Squares of differential operators for a quartic dispersion

(a) On the line, with p = −i d/dx, let H = p⁴ + (1/2)px²p + 4x⁴ + 2x². Enclose E₀, the infimum of ⟨H⟩.
(b) As in (a), with H = p⁴ + 2px²p + 4x⁴ + 2x².
(c) As in (a), with H = p⁴ + 6px²p + 4x⁴ + 2x².

Bounds are rounded outwards (lower ones down, upper ones up). Gaps and percentages come from the rounded numbers as printed.

(a) H is real, so take ψ real. Products are reduced by parts: ∫fψψ′ = −½∫f′ψ², ∫fψ′ψ″ = −½∫f′ψ′² and ∫fψψ″ = ∫(½f″ψ² − fψ′²).

The squares
  ‖ψ″ − (1/4)x²ψ + ψ‖² = ⟨p⁴ + (1/2)px²p − 2p² + (1/16)x⁴ − (1/2)x² + 1/2⟩
  (63/16)‖x²ψ − (16/63)ψ‖² = ⟨(63/16)x⁴ − 2x² + 16/63⟩
  2‖ψ′ + (3/2)xψ‖² = ⟨2p² + (9/2)x² − 3⟩
add up to ⟨H − 283/126⟩, so E₀ ≥ 283/126 > 2.246.

Mixing xψ′ into the squares does better:
  ‖ψ″ + 2x²ψ + (53/25)xψ′ + (29/25)ψ‖² = ⟨p⁴ + (309/625)px²p − (111/25)p² + 4x⁴ − (202/25)x² + 1804/625⟩
  (7/1250)‖xψ′ + (26/7)ψ‖² = ⟨(7/1250)px²p + 247/4375⟩
  (111/25)‖ψ′ + (167/111)xψ‖² = ⟨(111/25)p² + (27889/2775)x² − 167/25⟩
  (83/2775)‖xψ‖² = ⟨(83/2775)x²⟩
These add up to ⟨H − 654/175⟩, so E₀ ≥ 654/175 > 3.737.

The state e^(−3x²/4) has ⟨p⁴⟩ = 27/16, ⟨px²p⟩ = 3/4, ⟨x⁴⟩ = 1/3 and ⟨x²⟩ = 1/3, so E₀ ≤ 27/16 + 3/8 + 4/3 + 2/3 = 65/16 < 4.063.

The state (1 − x²/6)e^(−x²/2) has ⟨p⁴⟩ = 235/164, ⟨px²p⟩ = 131/164, ⟨x⁴⟩ = 59/164 and ⟨x²⟩ = 29/82, so E₀ ≤ 235/164 + 131/328 + 59/41 + 29/41 = 1305/328 < 3.979.

So 3.737 ≤ E₀ ≤ 3.979, a gap of 6.6% of the height above the least value of H's Weyl symbol (3.67). Numerically (uncertified) E₀ ≈ 3.9168. On the same scale the lower bounds 2.246 and 3.737 miss it by 46% and 4.9%, and the upper bounds 4.063 and 3.979 by 4.0% and 1.7%.

(b) The squares
  ‖ψ″ − x²ψ + (4/3)ψ‖² = ⟨p⁴ + 2px²p − (8/3)p² + x⁴ − (8/3)x² − 2/9⟩
  3‖x²ψ − (2/9)ψ‖² = ⟨3x⁴ − (4/3)x² + 4/27⟩
  (8/3)‖ψ′ + (3/2)xψ‖² = ⟨(8/3)p² + 6x² − 4⟩
add up to ⟨H − 110/27⟩, so E₀ ≥ 110/27 > 4.074.

Mixing xψ′ into the squares does better:
  ‖ψ″ + 2x²ψ + (39/16)xψ′ + (21/16)ψ‖² = ⟨p⁴ + (497/256)px²p − (81/16)p² + 4x⁴ − (75/8)x² + 323/128⟩
  (15/256)‖xψ′ − (1/5)ψ‖² = ⟨(15/256)px²p + 9/640⟩
  (81/16)‖ψ′ + (121/81)xψ‖² = ⟨(81/16)p² + (14641/1296)x² − 121/16⟩
  (101/1296)‖xψ‖² = ⟨(101/1296)x²⟩
These add up to ⟨H − 201/40⟩, so E₀ ≥ 201/40 = 5.025.

The state e^(−3x²/4) has ⟨p⁴⟩ = 27/16, ⟨px²p⟩ = 3/4, ⟨x⁴⟩ = 1/3 and ⟨x²⟩ = 1/3, so E₀ ≤ 27/16 + 3/2 + 4/3 + 2/3 = 83/16 < 5.188.

So 5.025 ≤ E₀ ≤ 5.188, a gap of 3.9% of the height above the least value of H's Weyl symbol (4.15). Numerically (uncertified) E₀ ≈ 5.1450. On the same scale the lower bounds 4.074 and 5.025 miss it by 26% and 2.9%, and the upper by 1.0%.

(c) The squares
  ‖ψ″ − 2x²ψ + (3/2)ψ‖² = ⟨p⁴ + 4px²p − 3p² + 4x⁴ − 6x² − 7/4⟩
  2‖xψ′‖² = ⟨2px²p⟩
  3‖ψ′ + (19/12)xψ‖² = ⟨3p² + (361/48)x² − 19/4⟩
  (23/48)‖xψ‖² = ⟨(23/48)x²⟩
add up to ⟨H − 13/2⟩, so E₀ ≥ 13/2 = 6.5.

Mixing xψ′ into the squares does better:
  ‖ψ″ + 2x²ψ + (63/20)xψ′ + (33/20)ψ‖² = ⟨p⁴ + (2369/400)px²p − (129/20)p² + 4x⁴ − (123/10)x² + 61/40⟩
  (31/400)‖xψ′ + (21/31)ψ‖² = ⟨(31/400)px²p − 21/1240⟩
  (129/20)‖ψ′ + (64/43)xψ‖² = ⟨(129/20)p² + (3072/215)x² − 48/5⟩
  (1/86)‖xψ‖² = ⟨(1/86)x²⟩
These add up to ⟨H − 5017/620⟩, so E₀ ≥ 5017/620 > 8.091.

The state e^(−3x²/4) has ⟨p⁴⟩ = 27/16, ⟨px²p⟩ = 3/4, ⟨x⁴⟩ = 1/3 and ⟨x²⟩ = 1/3, so E₀ ≤ 27/16 + 9/2 + 4/3 + 2/3 = 131/16 < 8.188.

So 8.091 ≤ E₀ ≤ 8.188, a gap of 1.9% of the height above the least value of H's Weyl symbol (5.16). Numerically (uncertified) E₀ ≈ 8.1558. On the same scale the lower bounds 6.500 and 8.091 miss it by 32% and 1.3%, and the upper by 0.62%.